Raising a lower bound with T1 and T2 operators, a few at a time: 6 electrons in 5 orbitals of the anion [N-]=C=NF

The anion CFN₂⁻ (SMILES [N-]=C=NF, with its heavy atoms numbered from the left). Bond lengths in Å: N1–C 1.17; C–N3 1.27. We keep 6 electrons in 5 localized RHF/6-31G orbitals, and freeze the other 24. Filled in the mean field: 1 = σ(N1–C), 2 = sp(N1), 3 = π(N1–C). Empty: 4 = π*(N1–C–N3), 5 = σ*(N1–C).

Let a_p and b_p remove an up and a down electron from orbital p, and E_pq = a_p†a_q + b_p†b_q. Then H = Σ h_pq E_pq + ½ Σ (pq|rs) (E_pq E_rs − δ_qr E_ps) is defined by these rounded integrals, with h_pq = h_qp and (pq|rs) = (qp|rs) = (rs|pq). Any others are set to zero. That can drop small repulsion integrals, apart from their mean field, which we add to h. With that and the rounding, this H is only a model of the active space. Energies are in millihartree.
h11 = −3901, h22 = −3127, h33 = −2904, h44 = −2087, h55 = −2200, h12 = −152, h15 = −398, h25 = −55, h34 = −400
(11|11) = 840, (11|22) = 497, (11|33) = 590, (11|44) = 534, (11|55) = 762, (22|22) = 749, (22|33) = 528, (22|44) = 412, (22|55) = 528, (33|33) = 548, (33|44) = 471, (33|55) = 574, (44|44) = 513, (44|55) = 539, (55|55) = 746
(12|12) = 16, (13|13) = 78, (14|14) = 29, (15|15) = 157, (23|23) = 59, (24|24) = 38, (25|25) = 36, (34|34) = 124, (35|35) = 34, (45|45) = 45
(11|12) = −31, (11|15) = 49, (11|25) = 58, (11|34) = 27, (22|12) = 23, (22|15) = 114, (22|25) = −56, (22|34) = 156, (33|12) = 8, (33|15) = 64, (33|25) = 21, (33|34) = 74, (44|12) = −15, (44|15) = −17, (44|25) = 36, (44|34) = −24, (55|12) = −23, (55|15) = 53, (55|25) = 42, (55|34) = 34
(12|15) = 30, (12|25) = −4, (12|34) = 30, (13|14) = −5, (13|23) = 32, (13|24) = 35, (13|35) = 11, (13|45) = 52, (14|23) = 17, (14|24) = 4, (14|35) = 28, (14|45) = −12, (15|25) = −25, (15|34) = 106, (23|24) = 45, (23|35) = 18, (23|45) = 14, (24|35) = 7, (24|45) = 21, (25|34) = −26

E₀ is the lowest energy of this finite-basis H for 6 electrons with total spin 0. ⟨H⟩ is linear in the moments γ_pq = ⟨E_pq⟩ and Γ(pq|rs) = ⟨E_pq E_rs⟩ − δ_qr γ_ps, the spin-free one- and two-electron reduced density matrices (RDMs). As H is real, we can take the state to be real, with γ_pq = γ_qp and Γ(pq|rs) = Γ(rs|pq) = Γ(qp|sr). Minimizing ⟨H⟩ over all values of the moments that meet a chosen set of necessary conditions is a semidefinite program, and gives a lower bound (the variational 2-RDM method, or bootstrap).

Our operators are the excitations E_pq, the triplet excitations M_pq = √6 b_p†a_q, the singlet pairs S_pq = b_q a_p + b_p a_q, the triplet pairs T_pq = √6 a_q a_p, the hole pairs S† and T†, and c_p = √2 a_p and c†. The square roots only clear fractions. Averaging a state over all directions of its spin leaves γ and Γ unchanged, so we always do so, for trial states too. Then γ and Γ determine the averages of our operators' products, through ⟨a_p†a_q⟩ = γ_pq/2, ⟨a_p†b_r†b_s a_q⟩ = [2Γ(pq|rs) + Γ(ps|rq)]/6 and ⟨a_p†a_r†a_s a_q⟩ = [Γ(pq|rs) − Γ(ps|rq)]/6, and the same with a and b exchanged.

The N-representability conditions that we impose are:
- Sum rules, two for the number of electrons and one for the total spin: Σ γ_pp = 6, Σ_r Γ(pq|rr) = 5γ_pq and Σ_r Γ(pr|rq) = −γ_pq.
- The square O†O has ⟨O†O⟩ ≥ 0 for every real combination O of the operators in a chosen basis, so that their moment matrix ⟨A†B⟩ is positive semidefinite. It has a block for each type of operator, and the constant 1 counts as type E. Complete blocks give the P (S, T), Q (S†, T†) and G (E, M) conditions.

For a cubic operator O, the three-body terms cancel in the anticommutator {O†, O} = O†O + OO†, which we take as its square. So ⟨{O†, O}⟩ ≥ 0 is one more condition on the same moments (Erdahl). Cubic operators in the basis get blocks of their own, with entries ⟨{A†, B}⟩. The blocks Ec and Ma hold the products E_pq c_r (spin 1/2) and M_pq a_r (spin 3/2), and if complete they give the T2 condition. Sc and Ta hold S_pq c_r (spin 1/2) and T_pq a_r (spin 3/2), and give T1. Not all are independent, as S_pq c_r + S_qr c_p + S_rp c_q = 0.

This H is small enough to diagonalize, so we do that first. To make a trial state, we take the main kets of the exact lowest state, and optimize and round their amplitudes. This trial state, which we don't normalize, gives an upper bound. In its kets, pq creates the singlet pair a_p†b_q† + a_q†b_p†, and pp creates a_p†b_p†.
ψ = 1000|11 22 33⟩ − 109|11 22 44⟩ − 44|22 33 55⟩ − 26|11 22 34⟩ − 26|15 22 34⟩ − 21|11 33 44⟩ + 17|11 25 34⟩ + 17|13 22 45⟩ − 14|11 22 55⟩ − 13|11 33 55⟩ − 11|12 33 55⟩ − 11|22 33 44⟩ + 8|22 44 55⟩ − 5|15 22 44⟩ + 3|11 25 44⟩ − 3|12 33 44⟩ + 3|12 44 55⟩ + 3|15 22 33⟩ − 3|15 33 44⟩ + 2|11 23 45⟩ + 2|11 44 55⟩
Its energy is U ≈ −11612.186, and its correlation energy, counted from its first ket, is 39. The orbitals hold 1.99, 2.00, 1.97, 0.03 and 0.01 electrons. By the gap we mean U minus the lower bound, and by a gain or loss a rise or fall of the lower bound. We also use E₀ to judge our progress and decide when to stop.

We start with every linear and quadratic operator in the basis. The bound is then −11613.233.

At each step we look for single operators or small groups that would rule out the current minimizer, and shortlist them, mainly by cheap estimates that use ψ. We try each candidate by solving again, and keep the one that raises the bound most per operator. Those that we show or work through are picked afterwards: the winner, and a sample that favours large gains and violations. Choices are made before rounding, and ties or very near ties are broken arbitrarily. Gains, losses and computed bounds follow from the rounded gaps, so a very small gain or loss shows as zero. Moments, matrix entries, weights and other diagnostics are each rounded from unrounded values, so they can disagree in the last digits, or show as zero when small. Numbers are computed in floating point unless they are called proved. Proved bounds are rounded outwards, and the windows between them come from the printed numbers, as do percentages. By the minimizer we mean the optimal moments, taken near their analytic centre if they aren't unique.

The dual solution is a certificate: it writes ⟨H⟩ as the bound plus nonnegative terms, such as weighted squares. A term's slack is its value in ψ, so the slacks add up to the gap and show where the bound, or ψ, falls short. In a tight certificate, an operator's square can therefore have a large weight only if the operator nearly annihilates ψ. A certificate's split into squares isn't unique, so squares that we quote in different places can come from different splits.

Step 1. The gap is 1.047. We try 24 candidates, and show 7.
Terms with most slack, taking at most one from each block: the square of E15 + 0.74 E34 − 0.25 E25 + 0.26 + … with weight 346 has 0.23; the square of T15† + 0.73 T34† + 0.04 T12† − 0.03 T25† with weight 188 has 0.08.
Gains from some candidates: M11a4, M31a5 and M32a5 → 0.033; M13a4, M43a5 and M44a5 → 0.019; M21a5 and M22a5 → 0.016; M31a5, M32a5 and M54a5 → 0.093; M31a5 and M54a5 → 0.010; M41a4, M43a5 and M44a5 → 0.014; S34c5, S55c1 and S55c2 → 0.046.
A larger group can help where its members can't. So when progress is slow, we may also add many of a block's operators at once, and repeatedly drop those that the certificate needs least. Of the groups along the way that are small enough for one step (never over 14) and keep over 15% of the gain that the pruning starts with, we take the one that gains most per operator. Blocks that are hardly violated or lack fewer than four operators are left out. A dash means that the operators added gain too little to be worth pruning, or that pruning left no such group. In block Ec the pruning starts from only 64 of the missing operators.
block | lowest eigenvalue if complete | missing operators | gain from all | group left by pruning | its gain | per operator
Ec | −0.0073 | 125 | 1.011 | E11c1, E15c1, E21c2, E22c1, E31c3, E31c4, E34c5, E41c4, E43c5, E44c1, E44c2, E51c5, E55c1 | 0.146 | 0.011
Ma | −0.0088 | 50 | 0.807 | M11a4, M21a4, M23a5, M31a5, M33a4, M41a5 | 0.213 | 0.036
Sc | −0.010 | 50 | 0.746 | S11c4, S13c5, S22c4, S24c1, S33c4, S35c1, S35c2, S55c3 | 0.191 | 0.024
We keep M11a4, M21a4, M23a5, M31a5, M33a4 and M41a5.

If a square averages to −v at the minimizer, forcing it up to zero should raise the bound by about kv²/2, where k is its stiffness. A new operator often gains more than that, since it allows other squares too. One extra solve gives the stiffness of every square: 1/k = gᵀ(∇²Φ)⁻¹g, where g is the gradient of that average with respect to the independent moments, and Φ = −μ Σ log det is the interior-point solver's barrier, summed over the blocks and scalar inequalities, at the central path's point with μ = gap/200.

Step 2. The gap is 0.834. We try 26 candidates, and show 8.
Slack in each block or other part of the certificate, leaving out any that rounds to zero: E 0.45, M 0.09, S 0.02, S† 0.12, T† 0.10, Ma 0.05.
The minimizer has Γ(14|41) = −0.0339 (−0.0319 in ψ; coefficient 29 in ⟨H⟩, counting every term with this moment) and Γ(44|44) = 0.0264 (0.0247 in ψ). For A = M43a4, B = M11a3 and C = M51a4,
⟨{A†, A}⟩ = 3γ44 − Γ(33|44) − 2Γ(34|43) − 3Γ(44|44) = 0.0039
⟨{A†, B}⟩ = Γ(11|44) + 2Γ(14|41) = −0.0067, ⟨{B†, B}⟩ = 3γ11 − 3Γ(11|11) − Γ(11|33) − 2Γ(13|31) = 0.0071
⟨{A†, C}⟩ = −2Γ(13|45) − Γ(15|43) = 0.018, ⟨{B†, C}⟩ = −Γ(13|45) − 2Γ(15|43) = −0.024, ⟨{C†, C}⟩ = 3γ55 + Γ(11|44) − 2Γ(11|55) − Γ(14|41) − Γ(15|51) − 2Γ(44|55) − Γ(45|54) = 0.09
So O = A + 0.9B + 0.1C has ⟨{O†, O}⟩ = −0.0022, against 0.0010 in ψ.
Adding M11a3, M43a4 and M51a4 would give the enlarged matrix the lowest eigenvalue −0.0020, whose eigenvector's square has stiffness 16000, which suggests a gain of 0.032. They gain 0.068, and separately they gain 0.014, 0.023 and 0.026.
Other candidates:
add | lowest eigenvector of the enlarged matrix | eigenvalue −v | eigenvector's square in ψ | k | kv²/2 | gain
M11a3, M43a4 | 0.7 M43a4 + 0.6 M11a3 + 0.2 M31a5 + 0.1 M33a4 + … | −0.0018 | 0.00073 | 16000 | 0.026 | 0.050
M22a3 | 0.6 M33a4 − 0.6 M31a5 + 0.4 M11a4 − 0.2 M22a3 + … | −0.00011 | 0.00028 | 890000 | 0.005 | 0.015
M32a5 | 0.9 M31a5 − 0.4 M32a5 − 0.2 M11a4 − 0.1 M23a5 + … | −0.0010 | 0.00040 | 46000 | 0.023 | 0.041
M42a5 | 0.6 M31a5 − 0.5 M33a4 − 0.4 M11a4 − 0.2 M42a5 + … | −0.00027 | 0.00031 | 360000 | 0.013 | 0.033
M43a4 | 0.6 M33a4 − 0.5 M31a5 + 0.4 M11a4 + 0.3 M43a4 + … | −0.00025 | 0.00032 | 250000 | 0.008 | 0.023
M53a5 | 0.7 M31a5 − 0.6 M33a4 − 0.4 M11a4 + 0.1 M53a5 + … | −0.00029 | 0.00040 | 300000 | 0.013 | 0.034
S14c5, S45c2 | S14c5 + 0.3 S45c2 | −0.00081 | 0.00036 | 33000 | 0.011 | 0.010
We keep M32a5, which takes two electrons from sp(N1) and σ*(N1–C) and puts one into π(N1–C). Since M32a5 takes an electron from the nearly empty σ*(N1–C), and its adjoint puts an electron into the nearly full sp(N1), both nearly annihilate ψ, and its square averages to only 0.015 there. The new certificate has M32a5 in the square of M31a5 − 0.79 M33a4 − 0.55 M11a4 − 0.2 M32a5 + …, with weight 88, and its cross terms with M32a5 supply −35 of the coefficient −46 of Γ(12|55) in ⟨H⟩.

Step 3. The gap is 0.793. We try 26 candidates, and show 5.
Gains from some candidates: M12a4 → 0.005; M21a3 → 0.015; M43a4 → 0.020; M53a5 → 0.024; S14c5 and S45c2 → 0.005.
We again add many operators at once and prune them. In block Ec the pruning starts from only 64 of the missing operators.
block | lowest eigenvalue if complete | missing operators | gain from all | group left by pruning | its gain | per operator
Ec | −0.0042 | 125 | 0.757 | E11c2, E11c5, E12c5, E15c1, E22c5, E25c1, E25c2, E33c5, E34c2, E35c3, E43c1, E45c3, E45c4, E51c1 | 0.122 | 0.0087
Ma | −0.0058 | 43 | 0.553 | M12a4, M54a5 | 0.141 | 0.071
Sc | −0.0063 | 50 | 0.492 | S11c5, S13c4, S22c1, S22c5, S24c3, S25c1, S33c1, S33c5, S34c5, S44c1, S44c2, S44c5, S55c1, S55c2 | 0.233 | 0.017
We keep M12a4 and M54a5.

Step 4. The gap is 0.652. We try 24 candidates, and show 5.
Terms with most slack: the square of E15 + 0.82 E34 − 0.32 E25 + 0.42 + … with weight 299 has 0.21; the square of M34 − 0.43 M11 + 0.42 M15 − 0.36 M33 + … with weight 37 has 0.05.
Gains from some candidates: M11a3 and M43a4 → 0.047; M42a5 → 0.012; M43a4 → 0.024; M53a5 → 0.025; S14c5, S15c4 and S45c2 → 0.014.
We again add many operators at once and prune them. In block Ec the pruning starts from only 64 of the missing operators.
block | lowest eigenvalue if complete | missing operators | gain from all | group left by pruning | its gain | per operator
Ec | −0.0037 | 125 | 0.616 | E15c5, E31c3, E31c4, E32c4, E33c1, E34c1, E34c5, E35c4, E41c4, E42c4, E43c5, E44c2, E45c3, E55c1 | 0.060 | 0.0043
Ma | −0.0051 | 41 | 0.412 | M13a5, M14a5, M24a5, M41a2, M43a4, M51a3, M51a4 | 0.196 | 0.028
Sc | −0.0052 | 50 | 0.360 | – | – | –
We keep M13a5, M14a5, M24a5, M41a2, M43a4, M51a3 and M51a4.
Along the way we also measured M41a2 and M43a4 together. They would have gained slightly more per operator than our choice, but we passed them over for gaining too little in all.

Step 5. The gap is 0.456. We try 21 candidates, and show 6.
Slack by part: E 0.234, M 0.055, S 0.020, S† 0.056, T† 0.022, Ma 0.069.
Terms with most slack: the square of E15 + 0.81 E34 − 0.32 E25 + 0.64 + … with weight 303 has 0.20; the square of M34 − 0.73 M11 − 0.72 M33 + 0.59 M25 + … with weight 35 has 0.05.
The minimizer has Γ(44|44) = 0.0257 (0.0247 in ψ) and Γ(14|41) = −0.0330 (−0.0319 in ψ; coefficient 29 in ⟨H⟩). For A = M43a4, B = M11a3 and C = M11a4,
⟨{A†, A}⟩ = 3γ44 − Γ(33|44) − 2Γ(34|43) − 3Γ(44|44) = 0.00361
⟨{A†, B}⟩ = Γ(11|44) + 2Γ(14|41) = −0.00582, ⟨{B†, B}⟩ = 3γ11 − 3Γ(11|11) − Γ(11|33) − 2Γ(13|31) = 0.00919
⟨{A†, C}⟩ = −Γ(11|34) − 2Γ(13|41) = −0.0009, ⟨{B†, C}⟩ = −Γ(11|34) − 2Γ(13|41) = −0.0009, ⟨{C†, C}⟩ = 3γ11 − 3Γ(11|11) − Γ(11|44) − 2Γ(14|41) = 0.024
So O = A + 0.6B + 0.06C has ⟨{O†, O}⟩ = −0.00015, against 0.00038 in ψ.
Adding M11a3 would give eigenvalue −0.00035 and stiffness 110000, so we expect 0.007. It gains 0.022.
Other candidates:
add | eigenvector | −v | in ψ | k | kv²/2 | gain
M12a3 | 0.6 M54a5 + 0.5 M11a4 + 0.4 M13a5 + 0.06 M12a3 + … | −0.000058 | 0.00014 | 1500000 | 0.003 | 0.005
M21a3 | 0.7 M31a5 + 0.3 M32a5 + 0.3 M11a4 − 0.3 M21a3 + … | −0.00026 | 0.00024 | 130000 | 0.004 | 0.012
M31a2 | 0.5 M31a5 − 0.5 M41a5 + 0.4 M32a5 + 0.1 M31a2 + … | −0.00032 | 0.00047 | 130000 | 0.007 | 0.009
M42a5 | 0.4 M41a5 + 0.4 M11a4 + 0.4 M31a5 − 0.2 M42a5 + … | −0.000072 | 0.00036 | 260000 | 0.001 | 0.003
M52a3 | 0.7 M12a4 + 0.5 M21a4 + 0.3 M32a5 − 0.03 M52a3 + … | −0.00038 | 0.00033 | 250000 | 0.018 | 0.029
We keep M52a3, which takes two electrons from sp(N1) and π(N1–C) and puts one into σ*(N1–C). To see why M12a4 and M52a3 go together, note that M12a4|15 22 34⟩ = −M52a3|11 22 33⟩ and M12a4|13 22 45⟩ = M52a3|11 22 33⟩. In ψ, |15 22 34⟩, |13 22 45⟩ and |11 22 33⟩ have amplitudes −26, 17 and 1000, so they cancel in M12a4 − 0.043 M52a3. Its square averages to 0.0034 in ψ, against 0.014 for M12a4 alone.

Step 6. The gap is 0.427. We try 20 candidates.
As a check, we then solve for each operator not yet in block Ma, with these gains: M11a2 → 0.000; M11a3 → 0.022; M11a5 → 0.000; M12a3 → 0.006; M12a5 → 0.000; M13a4 → 0.000; M21a2 → 0.000; M21a3 → 0.012; M21a5 → 0.000; M22a3 → 0.006; M22a4 → 0.000; M22a5 → 0.000; M23a4 → 0.000; M31a2 → 0.010; M31a3 → 0.000; M31a4 → 0.000; M32a3 → 0.000; M32a4 → 0.000; M33a5 → 0.000; M34a5 → 0.000; M41a3 → 0.000; M41a4 → 0.000; M42a3 → 0.000; M42a4 → 0.000; M42a5 → 0.006; M43a5 → 0.000; M44a5 → 0.000; M51a2 → 0.000; M51a5 → 0.000; M52a4 → 0.009; M52a5 → 0.000; M53a4 → 0.000; M53a5 → 0.003.
The best of these is also the best of our candidates. We keep M11a3, which takes two electrons from σ(N1–C) and π(N1–C) and puts one into σ(N1–C).

Step 7. The gap is 0.405. We try 19 candidates, and show 4.
Gains from some candidates: M21a3 → 0.010; M31a2 → 0.005; M42a5 → 0.006; M53a5 → 0.003.
We again add many operators at once and prune them. In block Ec the pruning starts from only 64 of the missing operators.
block | lowest eigenvalue if complete | missing operators | gain from all | group left by pruning | its gain | per operator
Ec | −0.0031 | 125 | 0.369 | – | – | –
Ma | −0.0033 | 32 | 0.165 | M21a3, M31a2, M31a4, M33a5, M34a5, M41a3, M41a4, M42a3 | 0.084 | 0.011
Sc | −0.0034 | 50 | 0.149 | – | – | –
We keep M21a3, M31a2, M31a4, M33a5, M34a5, M41a3, M41a4 and M42a3.

With 26 operators added, the bound is −11612.507 and the gap is 0.321. We stop here to keep the program small.

To judge what completing one block would gain, we can add up kv²/2 over the negative eigenvectors that it would have at the last minimizer:
block | lowest eigenvalue | Σ kv²/2 | gain
Ec | −0.0015 | 0.25 | 0.285
Ma | −0.00082 | 0.038 | 0.081
Sc | −0.0011 | 0.034 | 0.073
Ta | 0 | 0 | 0.000
Completing every cubic block would leave a gap of 0.032.

To see which of the first 6 choices still matter, we take each out of the final basis in turn:
operators | gain when added | loss if removed now
M11a4, M21a4, M23a5, M31a5, M33a4, M41a5 | 0.213 | 0.381
M32a5 | 0.041 | 0.019
M12a4, M54a5 | 0.141 | 0.116
M13a5, M14a5, M24a5, M41a2, M43a4, M51a3, M51a4 | 0.196 | 0.191
M52a3 | 0.029 | 0.019
M11a3 | 0.022 | 0.011

A cheaper search takes the candidate with the highest score per operator at each step, without trying the others. Let −v be the lowest eigenvalue that the candidate's block would have at the minimizer, and s the average in ψ of that eigenvector's square. To offset the factors √6, we divide the violations in blocks Ma and Ta by 1.5 before comparing them. From the same start, each score picks up to 16 operators, and stops sooner if it finds no candidate that fits. These are its picks, and the gap after each:
By the violation v: S33c5, S34c1, S44c1 and S55c1 → 1.009; S24c3 → 0.971; S22c1 → 0.950; S35c4 → 0.910; S34c5 and S55c2 → 0.832; S33c1 → 0.692; S11c2 → 0.658; S12c5, S25c1 and S44c5 → 0.622; S14c3 → 0.600; S33c2 → 0.562.
By the relative violation v/(v + s): M31a5, M32a5 and M54a5 → 0.954; M33a4 → 0.908; M22a4 → 0.858; M53a5 → 0.832; M12a4 → 0.810; M21a4 → 0.681; M23a5 → 0.652; M41a2 → 0.623; M41a5 → 0.600; M43a4 → 0.580; M11a3 → 0.551; M13a5 → 0.529; M12a3 → 0.512; M52a3 → 0.492.
By their product v²/(v + s): S33c5, S34c5, S55c1 and S55c2 → 0.987; S22c1 → 0.926; S24c3 and S34c1 → 0.848; M11a3 and M43a4 → 0.802; S33c1 and S44c1 → 0.681; S11c2 → 0.663; S44c2, S44c5 and S45c3 → 0.578; S33c2 → 0.553.
By the estimate kv²/2, capped at gap × v/(v + s): M31a5, M32a5 and M54a5 → 0.954; M12a4, M23a5 and M33a4 → 0.804; M51a4 → 0.767; M22a4 → 0.735; M21a4 → 0.655; M11a3 and M43a4 → 0.605; M41a2 → 0.576; M21a3 → 0.548; M13a5 and M31a2 → 0.507; M52a3 → 0.491.
The search above, which also added many operators at once and pruned them, left 0.456 after 16 operators.

The sum-of-squares certificate for the conditions that we chose, rounded to rational numbers and verified in exact arithmetic, proves E₀ ≥ −11612.508. These are some of its main squares:
weight | operator | slack
227 | M54a5 + 0.54 M12a4 − 0.35 M11a4 + 0.19 M21a4 + … | 0.012
177 | M31a5 + 0.4 M33a4 + 0.19 M43a4 + 0.15 M41a5 + … | 0.025
116 | M11a4 + 0.44 M32a5 + 0.4 M33a4 + 0.31 M13a5 + … | 0.014
98 | M43a4 + 0.42 M21a3 − 0.41 M41a5 + 0.26 M33a4 + … | 0.019
80 | M33a4 − 0.36 M32a5 − 0.36 M21a4 − 0.34 M12a4 + … | 0.007
71 | M33a5 + 0.99 M31a4 + 0.2 M41a4 − 0.06 M41a3 + … | 0.018
Since M31a4 puts an electron into the nearly full π(N1–C), and its adjoint puts an electron into the nearly full σ(N1–C), both nearly annihilate ψ, and its square averages to only 0.082 there.

With the trial state, we have proved −11612.508 ≤ E₀ ≤ −11612.185, a window of 0.323, or 0.83% of ψ's correlation energy. Our earlier diagonalization gave E₀ ≈ −11612.209, so the lower bound is off by 0.299 and the upper by 0.024.